Two-mode Rabi model with a Kerr term: seventh level of a sector

A doublet (σz = ±1, σ₊ = σ₋† = |↑⟩⟨↓|) couples to untruncated oscillators a and b. In units of a's quantum,
H = a†a + 2b†b + 2.5σz + 0.02a†²a² + 0.6(ab + a†b†)(σ₊ + σ₋).
Enclose the seventh-lowest eigenvalue E among the states that H connects to |0,0,↑⟩ (no quanta in a, none in b).

Bounds are rounded outwards (lower ones down, upper ones up). Gaps come from the printed numbers.

abσ₋ annihilates |0,0,↑⟩, and a†b†σ₋ and a†b†σ₊ alternately generate |0,0,↑⟩, |1,1,↓⟩, |2,2,↑⟩, |3,3,↓⟩, |4,4,↑⟩, …. In this chain d(n) = ⟨n|H|n⟩ and β(n) = ⟨n−1|H|n⟩², counting sites from 0.
|2j,2j,↑⟩: d(2j) = 2j + 2(2j) + 2.5 + 0.02(2j)(2j−1) = 0.08j² + 5.96j + 2.5, β(2j) = 0.36(2j)².
|2j+1,2j+1,↓⟩: d(2j+1) = (2j+1) + 2(2j+1) − 2.5 + 0.02(2j+1)(2j) = 0.08j² + 6.04j + 0.5, β(2j+1) = 0.36(2j+1)².
Thus d = 2.5, 0.5, 8.54, 6.62, 14.74, 12.9, 21.1, 19.34, … and β = 0, 0.36, 1.44, 3.24, 5.76, 9, 12.96, 17.64, ….

For any weight q > 0, a link can lower the energy by at most qψ(n)² + (β/q)ψ(n−1)², by a completed square. So H ≥ diag R, with R(n) = d(n) − q(n) − β(n+1)/q(n+1) and q(0) = 0. For the tail, q(2j) = 0.9(2j) and q(2j+1) = 0.5(2j+1) give
R(2j) = 0.08j² + 5.96j + 2.5 − 0.9(2j) − 0.72(2j+1) = 0.08j² + 2.72j + 1.78,
R(2j+1) = 0.08j² + 6.04j + 0.5 − 0.5(2j+1) − 0.4(2j+2) = 0.08j² + 4.24j − 0.8.
Beyond site 13, R(n) ≥ R(14) = 24.74 ≥ x = 17.085, so there the pivots of H − x, eliminated inwards by p(n) = d(n) − x − β(n+1)/p(n+1), are at least q(n). From q(14) = 12.6, rounding down:
p(13): 22.535 − 70.56/12.6 → 16.935
p(12): 24.055 − 60.84/16.935 → 20.462
p(11): 15.615 − 51.84/20.462 → 13.081
p(10): 17.215 − 43.56/13.081 → 13.884
p(9): 8.855 − 36/13.884 → 6.262
p(8): 10.535 − 29.16/6.262 → 5.878
p(7): 2.255 − 23.04/5.878 → −1.665
p(6): 4.015 + 17.64/1.665 → 14.609
p(5): −4.185 − 12.96/14.609 → −5.073
p(4): −2.345 + 9/5.073 → −0.571
p(3): −10.465 + 5.76/0.571 → −0.378
p(2): −8.545 + 3.24/0.378 → 0.026
p(1): −16.585 − 1.44/0.026 → −71.97
p(0): −14.585 + 0.36/71.97 → −14.58
With six negative pivots, Sylvester's law of inertia allows at most six levels below x, so E ≥ 17.085.

Cutting the chain after site 13 can only raise each level (Ritz). At x = 17.087, rounding up:
p(13): 22.533 → 22.533
p(12): 24.053 − 60.84/22.533 → 21.353
p(11): 15.613 − 51.84/21.353 → 13.186
p(10): 17.213 − 43.56/13.186 → 13.91
p(9): 8.853 − 36/13.91 → 6.265
p(8): 10.533 − 29.16/6.265 → 5.879
p(7): 2.253 − 23.04/5.879 → −1.666
p(6): 4.013 + 17.64/1.666 → 14.602
p(5): −4.187 − 12.96/14.602 → −5.074
p(4): −2.347 + 9/5.074 → −0.573
p(3): −10.467 + 5.76/0.573 → −0.414
p(2): −8.547 + 3.24/0.414 → −0.72
p(1): −16.587 + 1.44/0.72 → −14.587
p(0): −14.587 + 0.36/14.587 → −14.562
Seven are negative, so E < 17.087.

Likewise, with more digits and enough sites to converge, for levels 1 to 8:
level | uncoupled | lower | upper
1 | 0.5 | 0.1623 | 0.1624
2 | 2.5 | 2.6476 | 2.6477
3 | 6.62 | 5.0763 | 5.0764
4 | 8.54 | 9.2383 | 9.2384
5 | 12.9 | 10.2647 | 10.2648
6 | 14.74 | 14.6435 | 14.6436
7 | 19.34 | 17.0855 | 17.0856
8 | 21.1 | 19.9097 | 19.9098
Levels 4 and 5 stay at least 1.02 apart.

Levels 6 to 8 have the mean spacing D ≈ 2.63. Each row is a separate certificate, whose pivots keep more digits than the worked ones.
last site kept | lower (pivots) | upper (chain cut there) | gap/D | time
6 | 12.64 (tail) | 22.63 | 3.8 | 5 ms
7 | 13.94 (tail) | 17.87 | 1.5 | 5 ms
9 | 17.01 | 17.16 | 0.057 | 5 ms
12 | 17.0834 | 17.0862 | 0.0011 | 5 ms
14 | 17.085564 | 17.085605 | 1.6e-5 | 6 ms
17 | 17.085597212 | 17.085597229 | 6.5e-9 | 5 ms
(tail): set by the least R further out.

The uncertified eigenvector's largest weights are 57.5% on |4,4,↑⟩, 20.1% on |5,5,↓⟩ and 7.8% on |7,7,↓⟩, with ⟨a†a⟩ ≈ 4.88, ⟨b†b⟩ ≈ 4.88 and ⟨σz⟩ ≈ 0.296.